Finite-size gap criteria for a 5-state chain with a matrix-product ground state

On an infinite chain with the states |0⟩, |1⟩, |2⟩, |3⟩, |4⟩, Ω has amplitudes ⋯A(s₁)A(s₂)⋯, where
A(0) = [[1,0,−1], [0,1,0], [−1,0,−1]]
A(1) = [[1,0,−1], [0,−1,0], [0,0,−1]]
A(2) = [[0,1,0], [−1,0,−1], [0,1,0]]
A(3) = [[0,1,0], [1,0,1], [0,1,0]]
A(4) = [[0,1,0], [0,0,−1], [0,−1,0]]
In H = Σhᵢ, each h projects 2 adjacent sites on the kernel of their density matrix in Ω. Bound the bulk gap Δ.

All bounds are rounded outwards (lower ones down, upper ones up). The percentage after “at least” comes from the printed bounds, and is rounded down.

The entries of A(s₁)A(s₂) give the 2-site states that occur in Ω:
(1,1): 2|00⟩ + |01⟩ + 2|10⟩ + |11⟩ − |22⟩ + |23⟩ − |32⟩ + |33⟩ − |42⟩ + |43⟩
(1,2): 2|04⟩ + 2|14⟩ + |20⟩ − |21⟩ + |30⟩ − |31⟩ + |40⟩ − |41⟩
(1,3): −|22⟩ + |23⟩ − |24⟩ − |32⟩ + |33⟩ − |34⟩ − |42⟩ + |43⟩ − |44⟩
(2,1): −|02⟩ + |03⟩ + |12⟩ − |13⟩ − |21⟩ + |31⟩ + |40⟩
(2,2): |00⟩ − |01⟩ − |10⟩ + |11⟩ − 2|22⟩ − 2|23⟩ + 2|32⟩ + 2|33⟩ − |42⟩ − |43⟩ + |44⟩
(2,3): −|02⟩ + |03⟩ − |04⟩ + |12⟩ − |13⟩ + |14⟩ + 2|20⟩ + 2|21⟩ − 2|30⟩ − 2|31⟩ + |40⟩ + |41⟩
(3,1): −|01⟩ + |10⟩ − |22⟩ + |23⟩ − |32⟩ + |33⟩ + |42⟩ − |43⟩
(3,2): −2|02⟩ − 2|03⟩ − |12⟩ − |13⟩ + |14⟩ + |20⟩ − |21⟩ + |30⟩ − |31⟩ − |40⟩ + |41⟩
(3,3): 2|00⟩ + 2|01⟩ + |10⟩ + |11⟩ − |22⟩ + |23⟩ − |24⟩ − |32⟩ + |33⟩ − |34⟩ + |42⟩ − |43⟩ + |44⟩
They span 9 of 25 dimensions. Products of length 2 span all 3×3 matrices and 3 sites have exactly 9 zero-energy states. So on any longer stretch those differ only by their end indices, and Ω is the infinite chain's only one. The range of h is the orthogonal complement, spanned by these vectors:
|22⟩ + |33⟩; |23⟩ + |32⟩; |24⟩ − |34⟩; |00⟩ − |01⟩ + |22⟩ − |24⟩; |10⟩ − |11⟩ − |23⟩ − |24⟩; |00⟩ + |32⟩ + |42⟩ − 2|44⟩; |22⟩ − |32⟩ − 2|42⟩ − 2|43⟩; 2|00⟩ − |10⟩ − 3|11⟩ − |22⟩ + |24⟩ + |42⟩ + |43⟩
|02⟩ − |03⟩ + |12⟩ − |13⟩; |02⟩ − |04⟩ + |20⟩ − |21⟩; |03⟩ + |04⟩ − |40⟩ + |41⟩; |12⟩ − |14⟩ + |30⟩ − |31⟩; |20⟩ + |21⟩ + |30⟩ + |31⟩; |03⟩ − |12⟩ + |14⟩ − |20⟩ + |41⟩; |12⟩ − |13⟩ + |21⟩ + |30⟩ − |40⟩ − |41⟩; |02⟩ − |12⟩ − 2|13⟩ − |14⟩ + |20⟩ − |41⟩

H² is H plus anticommutators, and only those of overlapping terms can be negative. Projectors obey {h₁,h₂} ≥ −c(h₁ + h₂), where c² is the largest eigenvalue x < 1 of h₁h₂. Its distinct blocks with such an x above 0:
On the 62 states connected to |000⟩ h₁ and h₂ have ranks 40 and 40; x = 0.755
On the 63 states connected to |002⟩ h₁ and h₂ have ranks 40 and 40; x = 0.814
So c ≤ 0.903: H² ≥ (1 − 2c)H has coefficient −0.806 and fails.

Finite-size criteria. Let εₘ be the least nonzero level of m consecutive terms. Here ε₃ ≥ 0.0984, so for weights wⱼ the translates of (Σwⱼhⱼ)² sum to at least ε₃(Σwⱼ)²H/3, by Cauchy–Schwarz. That sum counts the products of terms n apart with weight qₙ = Σwⱼwⱼ₊ₙ. Compared with q₁H², it lacks only products of commuting terms, which are ≥ 0, and h² = h bounds its excess.
Knabe's flat weights: w = (1, 1, 1), q = (3, 2, 1), so 2H² + H ≥ (3²/3)·0.0984H, which is empty unless ε₃ > 1/3.
Gosset and Mozgunov's j(m + 1 − j): w = (3, 4, 3), q = (34, 24, 9), so 24H² + 10H ≥ (10²/3)·0.0984H, which is empty unless ε₃ > 3/10.

The transfer map E(X) = ΣA(s)XA(s)ᵀ is [[2,−2,3,−2,2], [−1,−2,1,1,2], [2,2,2,2,3], [−1,1,1,−2,2], [1,1,3,1,2]] on X₁₁,X₁₃,X₂₂,X₃₁,X₃₃ and [[0,0,−1,0], [0,0,0,−1], [0,−1,0,1], [−1,0,1,0]] on X₁₂,X₂₁,X₂₃,X₃₂. From (x + 3)(x − 7)(x² + x + 1)(x² − x − 1)(x³ + 2x² − 9x − 13) = 0 its top eigenvalue is λ = 7, with left eigenvector L = [[2,0,1], [0,4,0], [1,0,4]] and right R = [[58,0,19], [0,78,0], [19,0,66]]. The next in modulus is −3.51, so the correlation length is 1.45.

One site has density matrix [[1148,255,0,0,0], [255,842,0,0,0], [0,0,1272,−24,184], [0,0,−24,1272,−496], [0,0,184,−496,576]]/5110. A single mode Σₓe^(ikx)(Oₓ − ⟨O⟩)Ω is orthogonal to Ω, so Δ is at most its energy f/S, where f and S are the Fourier sums over all x of ⟨O₀†HOₓ⟩ and of the connected Cₓ = ⟨O₀†Oₓ⟩. Cₓ and S come from unrounded values. The 9 best distinct bounds from the |s⟩⟨t|, with k the best multiple of π/2 or π/3 for each O:
O | ⟨O⟩ | C₀, C₁, C₂ | f | k | S | Δ ≤
|0⟩⟨3| | 0 | 636/2555, −2/49, 0.00650 | 0.2873 − 0.02794 cos k | π | 0.3421 | 0.922
|0⟩⟨4| | 0 | 288/2555, −92/17885, 0.000695 | 0.12724 + 0.0066038 cos k | π | 0.12358 | 0.977
|1⟩⟨1| | 0.165 | 0.138, −0.00674, 0.00265 | 0.190 + 0.0119 cos k | π | 0.162 | 1.10
|2⟩⟨3| | −12/2555 | 0.249, −0.0711, 0.0265 | 0.2944 − 0.03833 cos k | π | 0.4864 | 0.685
|3⟩⟨0| | 0 | 82/365, −2/49, 0.00650 | 0.278 − 0.0541 cos k | π | 0.318 | 1.05
|3⟩⟨2| | −12/2555 | 0.249, −0.0711, 0.0265 | 0.300 − 0.0396 cos k | π | 0.486 | 0.699
|3⟩⟨4| | −0.0971 | 0.103, −0.00467, 0.00671 | 0.1427 − 0.001303 cos k | π | 0.1325 | 1.09
|4⟩⟨3| | −0.0971 | 0.240, −0.00467, 0.00671 | 0.31040 + 0.014830 cos k | π | 0.26869 | 1.11
|4⟩⟨4| | 0.113 | 0.100, 0.00340, −0.00494 | 0.117 + 0.0117 cos k | 2π/3 | 0.105 | 1.06
Optimizing a plane wave of one tensor B that replaces the A's on 1, 2, 3 sites (36, 180, 900 parameters, 5 s) gives Δ ≤ 0.0994, 0.0796, 0.0782 at k = π.

The lower bounds from each length follow, but no length makes a finite-size criterion positive. A semidefinite program also looks for a γ for which H² − γH splits into positive m-term pieces and positive distant products, so Δ ≥ γ.
m | largest matrix | εₘ ≥ | unknowns in the program | γ | seconds
2 | 63 | 0.0978 | 72 | fails (≈ −0.51) | 0.08
3 | 313 | 0.0984 | – | not run | 0.1

So Δ ≤ 0.0782, and none of these lower bounds is positive. The level ε₃ exceeds Δ by at least 25%.